Casimir inequalities for the spin-(½, 5/2, 1) Heisenberg triangular tube

Each cell n ∈ ℤ has spins aₙ, bₙ and cₙ of lengths ½, 5/2 and 1 (ħ = 1), and

H = Σₙ [2 (aₙ·aₙ₊₁ + bₙ·bₙ₊₁ + cₙ·cₙ₊₁) + aₙ·bₙ + bₙ·cₙ + aₙ·cₙ].

Bound the ground-state energy per cell, e, in exact rationals by adding angular momenta.

Bounds are rounded outwards (lower ones down, upper ones up), but a fraction's decimal after ≈ is rounded to the nearest. The gap and percentages come from the printed bounds, and the one after “at most” is rounded up.

Averaged over n, let x = ⟨aₙ·aₙ₊₁⟩, y = ⟨bₙ·bₙ₊₁⟩, z = ⟨cₙ·cₙ₊₁⟩, u = ⟨aₙ·bₙ⟩, v = ⟨bₙ·cₙ⟩ and w = ⟨aₙ·cₙ⟩, so that e = 2x + 2y + 2z + u + v + w. A block here is two groups of spins, with one coupling inside each and one between them. The pairs in a group of total length A add up to [A(A + 1) − Σs(s + 1)]/2, and groups of lengths A ≥ B have a scalar product in [−B(A + 1), AB]. A block's lowest level, averaged over its images under the lattice's symmetries, is a linear inequality on the means, and a linear program combines these.

Single bonds give x ≥ −3/4, y ≥ −35/4, z ≥ −2, u ≥ −7/4, v ≥ −7/2 and w ≥ −1, so e ≥ −3/2 − 35/2 − 4 − 7/4 − 7/2 − 1 = −117/4 = −29.25.

Blocks of three spins:
- a₂·(a₁ + a₃) ≥ −½×(1 + 1), so x ≥ −1/2 (the last optimum had −3/4).
- a₁·(b₁ + a₂) ≥ −½×(3 + 1), so x + u ≥ −2 (was −5/2).
- b₂·(b₁ + b₃) ≥ −5/2×(5 + 1), so y ≥ −15/2 (was −35/4).
- c₂·(c₁ + c₃) ≥ −1×(2 + 1), so z ≥ −3/2 (was −2).
- c₂·(c₁ + b₂) ≥ −1×(7/2 + 1), so z + v ≥ −9/2 (was −11/2).
- With a₁ + c₁ of length ½ or 3/2, 3 b₁·(a₁ + c₁) + 7 a₁·c₁ is at least −21/4 − 7 = −49/4 or −63/4 + 7/2 = −49/4, so 3u + 3v + 7w ≥ −49/4 (was −91/4).
Then e = (10/7)x + (4/7)(x + u) + 2y + (10/7)z + (4/7)(z + v) + (1/7)(3u + 3v + 7w) ≥ −5/7 − 8/7 − 15 − 15/7 − 18/7 − 7/4 = −653/28 ≈ −23.3214. An optimal point is x = −1/2, y = −15/2, z = −3/2, u = −3/2, v = −3, w = 5/28.

Blocks of four spins:
- a₂·(a₁ + b₂ + a₃) ≥ −½×(7/2 + 1), so 2x + u ≥ −9/4 (was −5/2).
- c₂·(c₁ + b₂ + c₃) ≥ −1×(9/2 + 1), so 2z + v ≥ −11/2 (was −6).
Then e = (6/7)x + (4/7)(2x + u) + 2y + (6/7)z + (4/7)(2z + v) + (1/7)(3u + 3v + 7w) ≥ −3/7 − 9/7 − 15 − 9/7 − 22/7 − 7/4 = −641/28 ≈ −22.8929. An optimal point is x = −1/2, y = −15/2, z = −3/2, u = −5/4, v = −5/2, w = −1/7. Such blocks of five or six gain nothing in x, y, z, u, v and w alone.

Bring in the uncoupled p = ⟨aₙ·bₙ₊₁ + bₙ·aₙ₊₁⟩/2, q = ⟨bₙ·cₙ₊₁ + cₙ·bₙ₊₁⟩/2 and r = ⟨bₙ·bₙ₊₂⟩, which must cancel in the end:
- With b₁ + a₂ + c₂ + b₃ of length ½, 3/2, 5/2, 7/2, 9/2, 11/2 or 13/2, 13 b₂·(b₁ + a₂ + c₂ + b₃) + 5 (b₁·a₂ + b₁·c₂ + b₁·b₃ + a₂·c₂ + a₂·b₃ + c₂·b₃) is at least −143/2, −219/2, −285/2, −315/2, −335/2, −345/2 or −345/2, so 26y + 13u + 13v + 5w + 10p + 10q + 5r ≥ −345/2.
- With a₁ + c₁ of length ½ or 3/2, −3 b₂·(a₁ + c₁) + 5 a₁·c₁ is at least −15/4 − 5 = −35/4 or −45/4 + 5/2 = −35/4, so 5w − 3p − 3q ≥ −35/4.
- b₁·b₃ ≤ 5/2×5/2, so r ≤ 25/4.
Then e = (6/5)x + (2/5)(2x + u) + (4/5)y + (3/65)(26y + 13u + 13v + 5w + 10p + 10q + 5r) + (6/5)z + (2/5)(2z + v) + (2/13)(5w − 3p − 3q) − (3/13)r ≥ −3/5 − 9/10 − 6 − 207/26 − 9/5 − 11/5 − 35/26 − 75/52 = −89/4 = −22.25. An optimal point is x = −1/2, y = −15/2, z = −3/2, u = −5/4, v = −5/2, w = 1/2, p = 5/4, q = 5/2, r = 25/4.

All two-group blocks of up to six among seven consecutive spins (ordered a₁, b₁, c₁, a₂, …), with 15 unknowns, stay at −89/4. The uncoupled p, q and r were picked with hindsight, by trying subsets of the means in this program's certificate.

From above, take products of blocks in which two groups at full length are coupled to their least total spin. The projection theorem gives the moments, and a bond between blocks has their product. Periods of 1, 2 and 3 cells were searched.
- Single spins, repeated every two cells: point a₁, c₁, b₂ up and b₁, a₂, c₂ down. Then x = −1/4, y = −25/4, z = −1, u = −5/4, v = −5/2 and w = 1/2, so e ≤ −73/4 = −18.25.
- Pairs: nothing lower was found.
- Up to four spins: nothing lower was found.

Numerically, locally translation-invariant density matrices on 7 spins certify e ≥ −22.350 (3 s for the best cluster tried), and a matrix-product state of bond dimension 32 certifies e ≤ −20.757 (2 s). The gap between the rational bounds −89/4 and −73/4 is 4.00, about 19% of |e| ≈ 20.757. By the numerical bounds, the rational lower bound's own error is at most 38% of that gap.

The matrix-product state has x = −0.3847, y = −7.0210, z = −1.2790, u = −1.2216, v = −2.5392, w = 0.3725, p = 1.0682, q = 2.2489 and r = 5.6500 (uncertified). Its excess over −89/4, which includes its own error, is the sum of each inequality's slack times its multiplier:

inequality | slack | multiplier | product
x ≥ −1/2 | 0.1153 | 6/5 | 0.1384
2x + u ≥ −9/4 | 0.2590 | 2/5 | 0.1036
y ≥ −15/2 | 0.4790 | 4/5 | 0.3832
26y + 13u + 13v + 5w + 10p + 10q + 5r ≥ −345/2 | 4.3471 | 3/65 | 0.2006
z ≥ −3/2 | 0.2210 | 6/5 | 0.2652
2z + v ≥ −11/2 | 0.4028 | 2/5 | 0.1611
5w − 3p − 3q ≥ −35/4 | 0.6612 | 2/13 | 0.1017
r ≤ 25/4 | 0.6000 | 3/13 | 0.1385

These products, from the rounded means, add up to 1.4923.

With coupling J on the u, v and w bonds, e = 2x + 2y + 2z + Ju + Jv + Jw. Keep to coupled pairs. Other blocks then matter too:
- b₂·(b₁ + a₂ + b₃) ≥ −5/2×(11/2 + 1), so 2y + u ≥ −65/4.
- b₂·(b₁ + c₂ + b₃) ≥ −5/2×(6 + 1), so 2y + v ≥ −35/2.
- b₂·(b₁ + a₂ + c₂ + b₃) ≥ −5/2×(13/2 + 1), so 2y + u + v ≥ −75/4.

J | optimal x, y, z, u, v, w | e ≥
0 to 7/2 | −1/2, −15/2, −3/2, −5/4, −5/2, −1/7 | −19 − (109/28)J
7/2 to 8 | −1/4, −27/4, −1, −7/4, −7/2, 1/2 | −16 − (19/4)J